Local energies for the spin-1/2 XXZ model on a sawtooth ring of four triangles

The bonds ⟨ij⟩ are 1–2, 1–3, 1–7, 1–8, 2–3, 3–4, 3–5, 4–5, 5–6, 5–7, 6–7, 7–8. H = Σ J [Δ SᵢᶻSⱼᶻ − SᵢˣSⱼˣ − SᵢʸSⱼʸ], in the sector whose total Sᶻ is N below its maximum. Enclose the lowest eigenvalue E₀ for
  (a) N = 3; J = 4; Δ = −2
  (b) N = 3; J = 4 on 1–3, 1–7, 3–5, 5–7 and 8 elsewhere; Δ = 1

Bounds are rounded outwards (lower ones down, upper ones up). Percentages come from the rounded numbers as printed.

(a) No off-diagonal element is positive, so by Perron–Frobenius some ground state is nonnegative and has every symmetry. Up to the site permutations (1 3 5 7)(2 4 6 8) and (1 3)(4 8)(5 7), the amplitudes (with their weights) are ψ₁ on ↓↓↓↑↑↑↑↑ (4), ψ₂ on ↓↓↑↓↑↑↑↑ (8), ψ₃ on ↓↓↑↑↓↑↑↑ (8), ψ₄ on ↓↓↑↑↑↓↑↑ (8), ψ₅ on ↓↓↑↑↑↑↓↑ (8), ψ₆ on ↓↓↑↑↑↑↑↓ (4), ψ₇ on ↓↑↓↑↓↑↑↑ (4), ψ₈ on ↓↑↓↑↑↓↑↑ (4), ψ₉ on ↓↑↑↓↑↓↑↑ (4), ψ₁₀ on ↑↓↑↓↑↓↑↑ (4). The weight w counts the configurations that share an amplitude. H is symmetric for the squared norm Σ wψ², and ⟨H⟩ = Σ wψ(Hψ)/Σ wψ². On the amplitudes, H acts as
  (Hψ)₁ = −8ψ₁ − 4ψ₂ − 4ψ₃
  (Hψ)₂ = −2ψ₁ − 2ψ₃ − 2ψ₅ − 2ψ₆ − 2ψ₉ − 2ψ₁₀
  (Hψ)₃ = −2ψ₁ − 2ψ₂ + 8ψ₃ − 2ψ₄ − 4ψ₅ − 2ψ₇ − 2ψ₈ − 2ψ₉
  (Hψ)₄ = −2ψ₃ − 4ψ₄ − 2ψ₅ − 2ψ₈ − 2ψ₁₀
  (Hψ)₅ = −2ψ₂ − 4ψ₃ − 2ψ₄ − 2ψ₆ − 2ψ₇
  (Hψ)₆ = −4ψ₂ − 4ψ₅ − 8ψ₆
  (Hψ)₇ = −4ψ₃ − 4ψ₅ + 4ψ₇ − 4ψ₈
  (Hψ)₈ = −4ψ₃ − 4ψ₄ − 4ψ₇ + 8ψ₈ − 4ψ₉
  (Hψ)₉ = −4ψ₂ − 4ψ₃ − 4ψ₈ + 8ψ₉ − 4ψ₁₀
  (Hψ)₁₀ = −4ψ₂ − 4ψ₄ − 4ψ₉
The row sums are −16, −12, −8, −12, −12, −16, −8, −8, −8, −12, so E₀ ≥ −16 (Gershgorin).

For any positive ψ, the lowest level is a weighted average of the entry-by-entry ratios Hψ/ψ, as the overlap of ψ with that nonnegative ground state shows. So the least ratio is a lower bound (Barta), while ⟨H⟩ is an upper bound. ψ = (6, 4, 3, 3, 4, 6, 3, 3, 3, 3) gives Hψ = (−76, −50, −36, −38, −44, −80, −28, −24, −28, −40), with ratios of about −12.67, −12.5, −12, −12.67, −11, −13.33, −9.33, −8, −9.33, −13.33. The least gives E₀ ≥ −40/3 ≥ −13.3334, and ⟨H⟩ = (−1824 − 1600 − 864 − 912 − 1408 − 1920 − 336 − 288 − 336 − 480)/(144 + 128 + 72 + 72 + 128 + 144 + 36 + 36 + 36 + 36) = −623/52 ≤ −11.9807.

ψ = (19, 12, 8, 8, 10, 20, 6, 6, 7, 9) gives Hψ = (−232, −146, −92, −98, −124, −248, −72, −68, −84, −108), with ratios of about −12.21, −12.17, −11.5, −12.25, −12.4, −12.4, −12, −11.33, −12, −12. The least gives E₀ ≥ −62/5 = −12.4, and ⟨H⟩ = (−17632 − 14016 − 5888 − 6272 − 9920 − 19840 − 1728 − 1632 − 2352 − 3888)/(1444 + 1152 + 512 + 512 + 800 + 1600 + 144 + 144 + 196 + 324) ≤ −12.1804.

Hence −12.4 ≤ E₀ ≤ −12.1804, a gap of 5.3% of the trial energy's depth below the best unsymmetrized configuration (at −8). Numerically (uncertified) E₀ ≈ −12.1882, so the lower bound has 96% of the slack.

(b) Now
  (Hψ)₁ = 8ψ₁ − 8ψ₂ − 4ψ₃
  (Hψ)₂ = −4ψ₁ − 4ψ₃ − 4ψ₅ − 2ψ₆ − 2ψ₉ − 4ψ₁₀
  (Hψ)₃ = −2ψ₁ − 4ψ₂ − 4ψ₃ − 4ψ₄ − 4ψ₅ − 4ψ₇ − 2ψ₈ − 4ψ₉
  (Hψ)₄ = −4ψ₃ − 4ψ₄ − 4ψ₅ − 4ψ₈ − 4ψ₁₀
  (Hψ)₅ = −4ψ₂ − 4ψ₃ − 4ψ₄ − 4ψ₆ − 4ψ₇
  (Hψ)₆ = −4ψ₂ − 8ψ₅ + 8ψ₆
  (Hψ)₇ = −8ψ₃ − 8ψ₅ − 12ψ₇ − 8ψ₈
  (Hψ)₈ = −4ψ₃ − 8ψ₄ − 8ψ₇ − 8ψ₈ − 8ψ₉
  (Hψ)₉ = −4ψ₂ − 8ψ₃ − 8ψ₈ − 8ψ₉ − 8ψ₁₀
  (Hψ)₁₀ = −8ψ₂ − 8ψ₄ − 8ψ₉ − 4ψ₁₀
The row sums are −4, −20, −28, −20, −20, −4, −36, −36, −36, −28, so E₀ ≥ −36.

ψ = (1, 2, 3, 2, 2, 1, 5, 5, 5, 3) gives Hψ = (−20, −48, −88, −60, −52, −16, −140, −148, −136, −84), with ratios of about −20, −24, −29.33, −30, −26, −16, −28, −29.6, −27.2, −28. The least gives E₀ ≥ −30, and ⟨H⟩ = (−80 − 768 − 2112 − 960 − 832 − 64 − 2800 − 2960 − 2720 − 1008)/(4 + 32 + 72 + 32 + 32 + 4 + 100 + 100 + 100 + 36) = −447/16 = −27.9375.

ψ = (3, 6, 10, 7, 6, 2, 16, 17, 16, 10) gives Hψ = (−64, −152, −284, −200, −164, −56, −456, −488, −448, −272), with ratios of about −21.33, −25.33, −28.4, −28.57, −27.33, −28, −28.5, −28.71, −28, −27.2. The least gives E₀ ≥ −488/17 ≥ −28.7059, and ⟨H⟩ = (−768 − 7296 − 22720 − 11200 − 7872 − 448 − 29184 − 33184 − 28672 − 10880)/(36 + 288 + 800 + 392 + 288 + 16 + 1024 + 1156 + 1024 + 400) = −9514/339 ≤ −28.0648.

Hence −28.7059 ≤ E₀ ≤ −28.0648, a gap of 3.2% of the trial energy's depth below the best unsymmetrized configuration (at −8). Numerically E₀ ≈ −28.1125, so the lower bound has 93% of the slack.